24 spin-polarized electrons on Haldane's sphere at 2l = 30 with V₁ repulsion

N = 24 spin-polarized electrons share the 31 orbitals of one Landau level on a sphere, a finite shell with l = 15. That is the value 2l = (5/4) N of the conjugate Laughlin ν = 4/5 state. With n_m the number of pairs of angular momentum 2l − m (m odd), and Haldane's pseudopotentials V_m as coefficients,
H = n₁.
Bound the ground-state energy E.

Bounds are rounded outwards (lower ones down, upper ones up), and the certificate's constant down. Gaps come from the printed numbers.

The 15 numbers n_m ≥ 0 sum to 276. Spread evenly over the pair states they give 35.01935, the mean energy of all 2,629,575 states. The occupations 0111111100011111111111001111110 of the L_z orbitals give E ≤ 32.85591. An unrestricted determinant (0.6 s) gives E ≤ 32.44391. The best vector in 48,417 occupation states (17 s) gives E ≤ 32.35484. Gaps to the best upper bound are given as shares of the 2.66451 gained below that mean.

Minimizing ⟨H⟩ over mean n_m, under conditions that every state obeys, bounds E from below. The rank-k density multipole has the square G_k = 24 + 2 Σ R_k(m) n_m ≥ 0, where the 6j symbol in R_k(m) = 31(−1)^m{15 15 30−m; 15 15 k} makes it a polynomial in x = (30 − m)(31 − m)/480 − 1: R₁ = x, R₂ = (480 x² + x − 160)/319. The seven holes form h_m = n_m − (17/31) w_m ≥ 0 pairs in a channel of w_m states, so n₁ ≥ 1003/31, n₃ ≥ 935/31, n₅ ≥ 867/31 and so on.
The G_k with k ≤ 3 leave the bound at the trivial 0.
With G₁, …, G₄ alone, the minimum 7.38583 has n₁ ≈ 7.385837, n₃ ≈ 101.11, n₁₁ ≈ 22.99, n₁₃ ≈ 114.57 and n₂₉ ≈ 29.94, where R₄ ≈ −0.174, −0.403, 0.230, −0.034, 0.958 and G₁ = G₂ = G₃ = G₄ = 0. Dually, with rounded multipliers, every V_m ≥ 0.1356 + 0.5720 R₁ + 0.7562 R₂ + 0.7452 R₃ + 0.4318 R₄, and Σ R_k n_m ≥ −12, so E ≥ 276·0.1356 − 12·2.5052 ≥ 7.36320.
With G₁, …, G₅ alone, the minimum 20.06872 has n₁ ≈ 20.068727, n₃ ≈ 71.72, n₉ ≈ 56.36, n₁₁ ≈ 59.75, n₁₉ ≈ 4.00 and n₂₁ ≈ 64.10, where R₅ ≈ −0.378, −0.130, −0.053, −0.312, 0.399, 0.390 and G₁ = G₂ = G₃ = G₄ = G₅ = 0. Dually, again with rounded multipliers, every V_m ≥ 0.1989 + 0.5924 R₁ + 0.7881 R₂ + 0.7848 R₃ + 0.5040 R₄ + 0.2340 R₅, so E ≥ 276·0.1989 − 12·2.9033 ≥ 20.05680.
With G₁, …, G₆ alone, the minimum 22.79504 has n₁ ≈ 22.79504, n₃ ≈ 63.29, n₇ ≈ 10.38, n₉ ≈ 87.37, n₁₇ ≈ 53.10, n₁₉ ≈ 24.64 and n₂₉ ≈ 14.42, where R₆ ≈ −0.460, 0.190, −0.150, −0.316, 0.137, −0.195, 0.913 and G₁ = G₂ = G₃ = G₄ = G₅ = G₆ = 0.
With G₁, …, G₈ alone, the minimum 23.07945 has n₁ ≈ 23.07945, n₃ ≈ 62.12, n₇ ≈ 16.64, n₉ ≈ 78.86, n₁₅ ≈ 6.48, n₁₇ ≈ 65.33, n₂₅ ≈ 18.78 and n₂₇ ≈ 4.72, where R₇ ≈ −0.441, 0.343, −0.293, 0.042, −0.207, −0.324, 0.151, −0.395 and G₁ = G₂ = G₃ = G₄ = G₅ = G₆ = G₇ = 0.
Each row gives the bound, and the multipole that its minimum violates most, both from unrounded n_m.
conditions | E ≥ | gap | worst multipole | time
G_k, k ≤ 3 | 0.00000 | 1214% | G₄ = −155 | 1 ms
G_k, k ≤ 4 | 7.38583 | 937% | G₅ = −152 | 2 ms
G_k, k ≤ 5 | 20.06872 | 461% | G₆ = −68 | 2 ms
G_k, k ≤ 6 | 22.79504 | 359% | G₁₀ = −46 | 3 ms
G_k, k ≤ 8 | 23.07945 | 348% | G₁₀ = −93 | 5 ms
G_k, k ≤ 10 | 23.30949 | 339% | G₁₁ = −61 | 6 ms
G_k, k ≤ 12 | 24.65168 | 289% | G₁₃ = −57 | 10 ms
G_k, k ≤ 16 | 26.11258 | 234% | G₁₉ = −14 | 10 ms
G_k, k ≤ 20 | 26.15456 | 233% | G₂₉ = −1.2 | 10 ms
G_k, k ≤ 28 | 26.16486 | 232% | all ≥ 0 | 20 ms
all G_k, holes | 32.35483 | 0.00038% | all ≥ 0 | 0.5 s

A rounded certificate for the full linear program subtracts
h₁
from H, leaving the constant 32.35483870 and pair energies ≥ 0.00000000. So E ≥ 0 + 32.35483870 ≥ 32.35483.

In all, 32.35483 ≤ E ≤ 32.35484.

The mean n_m for m ≤ 19 at each optimum, and the structure factor from all the unrounded n_m (uncertified):
m | x | spread evenly | linear program | best trial
1 | 0.81 | 35.02 | 32.35 | 32.35
3 | 0.58 | 32.65 | 38.43 | 33.40
5 | 0.35 | 30.27 | 27.97 | 30.75
7 | 0.15 | 27.90 | 25.77 | 28.11
9 | −0.04 | 25.52 | 25.16 | 25.64
11 | −0.21 | 23.15 | 21.39 | 23.31
13 | −0.36 | 20.77 | 19.19 | 20.97
15 | −0.50 | 18.40 | 17.00 | 18.53
17 | −0.62 | 16.03 | 21.92 | 16.17
19 | −0.73 | 13.65 | 12.95 | 13.80
G_k/24 for k = 1, …, 12, linear program: 0, 0.55, 0, 0, 0.16, 0.58, 0.24, 0.73, 0.29, 0, 0.25, 0.
Best trial: 0.05, 0.11, 0.17, 0.25, 0.32, 0.36, 0.35, 0.32, 0.29, 0.27, 0.24, 0.23.

Adding ⟨H⟩ ≤ 32.35484 and extremizing each quantity proves that every ground state has 30.16 ≤ ⟨n₃⟩ ≤ 42.89, ⟨G₆⟩ ≤ 22.95 and G₁ ≤ 19.2. As L(L + 1) = 240 G₁, its angular momentum is L ≤ 67, out of a possible 84.